Do the charges −1, −1 and 3/2 bind at masses 1, 1/2 and 4?

In the 3D continuum (ħ = 1), three particles with masses 1, 1/2 and 4 and charges −1, −1 and 3/2 have
H = p₁²/2 + p₂² + p₃²/8 + 1/r₁₂ − 3/(2r₁₃) − 3/(2r₂₃).
E is the bottom of the spectrum at zero total momentum.

Final and intermediate bounds are rounded outwards (lower ones down, upper ones up), with their coefficients rounded in the safe direction. Percentages come from the printed numbers.

1. The threshold. The atom 13 has reduced mass 0.8 and energy −0.9 and the atom 23 has reduced mass 4/9 and energy −1/2, so binding means E < −0.9. Far away, particle 2 feels −1/(2r), which guarantees some binding but not how much.

2. One exponential. Any state's mean energy bounds E from above. Put r₁₂ = x + y, r₁₃ = x + z, r₂₃ = y + z, with volume r₁₂r₁₃r₂₃ dx dy dz. For the weight exp(−αx − βy − γz), let Π = αβγ. In units of 1/Π³, the overlap (the integral of 1) is 2(α + β + γ)(αβ + αγ + βγ) − 4Π, and the integral of 1/r₁₂ is 2α²β² + (α + β + γ)Π. By parts, ψ = e^(−F) has ⟨p²⟩ = ⟨∇²F⟩/2. Between two exponentials with exponents a, b and a′, b′ at a particle, its p² gives (a + b)(a′ + b′) − (ab′ + a′b)(1 − cos θ), with θ the angle there, and the integral of 1 − cos θ₁ is 4α²(β + γ). Take ψ = exp(−11r₁₃/2 − 3r₂₃/2).
ψ² has (α, β, γ) = (11, 3, 14), Π = 462 and overlap 2·28·229 − 4·462 = 10976. 1/r₁₂ gives 2·33² + 12936 = 15114, 1/r₁₃ gives 2·154² + 12936 = 60368 and 1/r₂₃ gives 2·42² + 12936 = 16464.
Then p₁² gives (11/2)·60368 = 332024, p₂² gives (3/2)·16464 = 24696 and p₃² gives (11/2)·60368 + (3/2)·16464 = 356720. The kinetic energy is (1/2)·332024 + 24696 + (1/8)·356720 = 235298 and the net attraction is −15114 + (3/2)·60368 + (3/2)·16464 = 100134.
Multiplying the exponents by λ gives ⟨H⟩ ≤ 21.438λ² − 9.1229λ. At λ ≈ 0.2128, E ≤ −9.1229²/(4·21.438) ≤ −0.9705. That is 7.8% below −0.9.

3. Two exponentials. Take ψ = φ + χ/3, with φ = exp(−4r₁₃ − r₂₃) and χ = exp(r₁₂ − 3r₁₃ − 4r₂₃).
φ² has (α, β, γ) = (8, 2, 10), Π = 160 and overlap 2·20·116 − 4·160 = 4000. 1/r₁₂ gives 2·16² + 3200 = 3712, 1/r₁₃ gives 2·80² + 3200 = 16000 and 1/r₂₃ gives 2·20² + 3200 = 4000.
Then p₁² gives 4·16000 = 64000, p₂² gives 4000 and p₃² gives 4·16000 + 4000 = 68000. The kinetic energy is (1/2)·64000 + 4000 + (1/8)·68000 = 44500 and the net attraction is −3712 + (3/2)·16000 + (3/2)·4000 = 26288.
φχ has (α, β, γ) = (6, 4, 12), Π = 288 and overlap 2·22·144 − 4·288 = 5184. 1/r₁₂ gives 2·24² + 6336 = 7488, 1/r₁₃ gives 2·72² + 6336 = 16704 and 1/r₂₃ gives 2·48² + 6336 = 10944. The three 1 − cos θ give 2304, 1152 and 5760.
Then p₁² gives 8·5184 + 4·2304 = 50688, p₂² gives 3·5184 + 1152 = 16704 and p₃² gives 35·5184 − 19·5760 = 72000. The kinetic energy is (1/2)·50688 + 16704 + (1/8)·72000 = 51048 and the net attraction is −7488 + (3/2)·16704 + (3/2)·10944 = 33984.
χ² has (α, β, γ) = (4, 6, 14), Π = 336 and overlap 2·24·164 − 4·336 = 6528. 1/r₁₂ gives 2·24² + 8064 = 9216, 1/r₁₃ gives 2·56² + 8064 = 14336 and 1/r₂₃ gives 2·84² + 8064 = 22176.
Then p₁² gives −9216 + 3·14336 = 33792, p₂² gives −9216 + 4·22176 = 79488 and p₃² gives 3·14336 + 4·22176 = 131712. The kinetic energy is (1/2)·33792 + 79488 + (1/8)·131712 = 112848 and the net attraction is −9216 + (3/2)·14336 + (3/2)·22176 = 45552.
Relative to φ², the other two have the weights (2/3)·(5/9)³ ≈ 0.1143118 and (1/9)·(10/21)³ ≈ 0.01199774. The sums are about 4670.91 for the norm, 51689.3 for the kinetic energy and 30719.3 for the attraction.
Multiplying the exponents by λ gives ⟨H⟩ ≤ 11.067λ² − 6.5767λ. At λ ≈ 0.2971, E ≤ −6.5767²/(4·11.067) ≤ −0.9770.

4. Bazley's lower bound. Since p₃² = (p₁ + p₂)² = p₁²/2 − p₂² + 2((1/2)p₁ + p₂)², the kinetic energy is at least that of masses 8/9 and 4/7 around a fixed centre. Without 1/r₁₂ the ground state is exp(−4r₁₃/3 − 6r₂₃/7), at −1 − 9/14 = −23/14, and the next level is 27/56 higher. The bare ground state has ⟨r₁₂⟩ = 3/(8/3) + 3/(12/7) − (3·(4/3)² + 7·(4/3)·(6/7) + 3·(6/7)²)/(2·(46/21)³) ≤ 2.136, so by Cauchy–Schwarz 1/r₁₂ is at least 1/2.136 times its projector. That lifts this one state and leaves the next level where it is.
E ≥ −23/14 + min(1/2.136, 27/56) = −4391/3738 ≥ −1.1747.

Result: −1.1747 ≤ E ≤ −0.9770. The system is bound by at least 0.9770 − 0.9 = 0.077, or about 8.6% of the atom's binding energy. A large basis gives −0.9803 (uncertified), so the proof finds about 96% of the binding.
Step 3's state has ⟨1/r₁₂⟩ ≤ 0.298, ⟨1/r₁₃⟩ ≈ 1.15 and ⟨1/r₂₃⟩ ≈ 0.351. So it stays below −0.9 while the coefficient of 1/r₁₂ is under 1 + 0.077/0.298 ≥ 1.25.

Second case. Three particles with masses 1, 1/2 and 4 and charges −1, −1.05 and 3/2 have
H = p₁²/2 + p₂² + p₃²/8 + 1.05/r₁₂ − 3/(2r₁₃) − 1.575/r₂₃.

1. The threshold. The atom 13 has reduced mass 0.8 and energy −0.9 and the atom 23 has reduced mass 4/9 and energy −0.55125, so binding means E < −0.9. Far away, particle 2 feels −0.525/r, which guarantees some binding but not how much.

2. One exponential. Take ψ = exp(r₁₂/2 − 7r₁₃ − 5r₂₃/2).
ψ² has (α, β, γ) = (13, 4, 19), Π = 988 and overlap 2·36·375 − 4·988 = 23048. 1/r₁₂ gives 2·52² + 35568 = 40976, 1/r₁₃ gives 2·247² + 35568 = 157586 and 1/r₂₃ gives 2·76² + 35568 = 47120.
Then p₁² gives −(1/2)·40976 + 7·157586 = 1082614, p₂² gives −(1/2)·40976 + (5/2)·47120 = 97312 and p₃² gives 7·157586 + (5/2)·47120 = 1220902. The kinetic energy is (1/2)·1082614 + 97312 + (1/8)·1220902 = 3164927/4 and the net attraction is −1.05·40976 + (3/2)·157586 + 1.575·47120 = 267568.2.
Multiplying the exponents by λ gives ⟨H⟩ ≤ 34.330λ² − 11.609λ. At λ ≈ 0.1691, E ≤ −11.609²/(4·34.330) ≤ −0.9814. That is 9.0% below −0.9.

3. Two exponentials. Take ψ = φ + χ/3, with φ = exp(−4r₁₃ − r₂₃) and χ = exp(r₁₂ − 3r₁₃ − 4r₂₃).
φ² has (α, β, γ) = (8, 2, 10), Π = 160 and overlap 2·20·116 − 4·160 = 4000. 1/r₁₂ gives 2·16² + 3200 = 3712, 1/r₁₃ gives 2·80² + 3200 = 16000 and 1/r₂₃ gives 2·20² + 3200 = 4000.
Then p₁² gives 4·16000 = 64000, p₂² gives 4000 and p₃² gives 4·16000 + 4000 = 68000. The kinetic energy is (1/2)·64000 + 4000 + (1/8)·68000 = 44500 and the net attraction is −1.05·3712 + (3/2)·16000 + 1.575·4000 = 26402.4.
φχ has (α, β, γ) = (6, 4, 12), Π = 288 and overlap 2·22·144 − 4·288 = 5184. 1/r₁₂ gives 2·24² + 6336 = 7488, 1/r₁₃ gives 2·72² + 6336 = 16704 and 1/r₂₃ gives 2·48² + 6336 = 10944. The three 1 − cos θ give 2304, 1152 and 5760.
Then p₁² gives 8·5184 + 4·2304 = 50688, p₂² gives 3·5184 + 1152 = 16704 and p₃² gives 35·5184 − 19·5760 = 72000. The kinetic energy is (1/2)·50688 + 16704 + (1/8)·72000 = 51048 and the net attraction is −1.05·7488 + (3/2)·16704 + 1.575·10944 = 34430.4.
χ² has (α, β, γ) = (4, 6, 14), Π = 336 and overlap 2·24·164 − 4·336 = 6528. 1/r₁₂ gives 2·24² + 8064 = 9216, 1/r₁₃ gives 2·56² + 8064 = 14336 and 1/r₂₃ gives 2·84² + 8064 = 22176.
Then p₁² gives −9216 + 3·14336 = 33792, p₂² gives −9216 + 4·22176 = 79488 and p₃² gives 3·14336 + 4·22176 = 131712. The kinetic energy is (1/2)·33792 + 79488 + (1/8)·131712 = 112848 and the net attraction is −1.05·9216 + (3/2)·14336 + 1.575·22176 = 46754.4.
Relative to φ², the other two have the weights (2/3)·(5/9)³ ≈ 0.1143118 and (1/9)·(10/21)³ ≈ 0.01199774. The sums are about 4670.91 for the norm, 51689.3 for the kinetic energy and 30899.1 for the attraction.
Multiplying the exponents by λ gives ⟨H⟩ ≤ 11.067λ² − 6.6152λ. At λ ≈ 0.2989, E ≤ −6.6152²/(4·11.067) ≤ −0.9885.

4. Bazley's lower bound. Since p₃² = (p₁ + p₂)² = p₁²/2 − p₂² + 2((1/2)p₁ + p₂)², the kinetic energy is at least that of masses 8/9 and 4/7 around a fixed centre. Without 1.05/r₁₂ the ground state is exp(−4r₁₃/3 − 0.9r₂₃), at −1 − 0.70875 = −1.70875, and the next level is 0.5315625 higher. The bare ground state has ⟨r₁₂⟩ = 3/(8/3) + 3/1.8 − (3·(4/3)² + 7·(4/3)·0.9 + 3·0.9²)/(2·(67/30)³) ≤ 2.067, so by Cauchy–Schwarz 1.05/r₁₂ is at least 1.05/2.067 times its projector.
E ≥ −1.70875 + min(1.05/2.067, 0.5315625) ≥ −1.2008.

Result: −1.2008 ≤ E ≤ −0.9885. The system is bound by at least 0.9885 − 0.9 = 0.0885, or about 9.8% of the atom's binding energy. A large basis gives −0.9922 (uncertified), so the proof finds about 96% of the binding.
Step 3's state has ⟨1/r₁₂⟩ ≤ 0.300, ⟨1/r₁₃⟩ ≈ 1.16 and ⟨1/r₂₃⟩ ≈ 0.353. So it stays below −0.9 while the coefficient of 1/r₁₂ is under 1.05 + 0.0885/0.300 ≥ 1.34.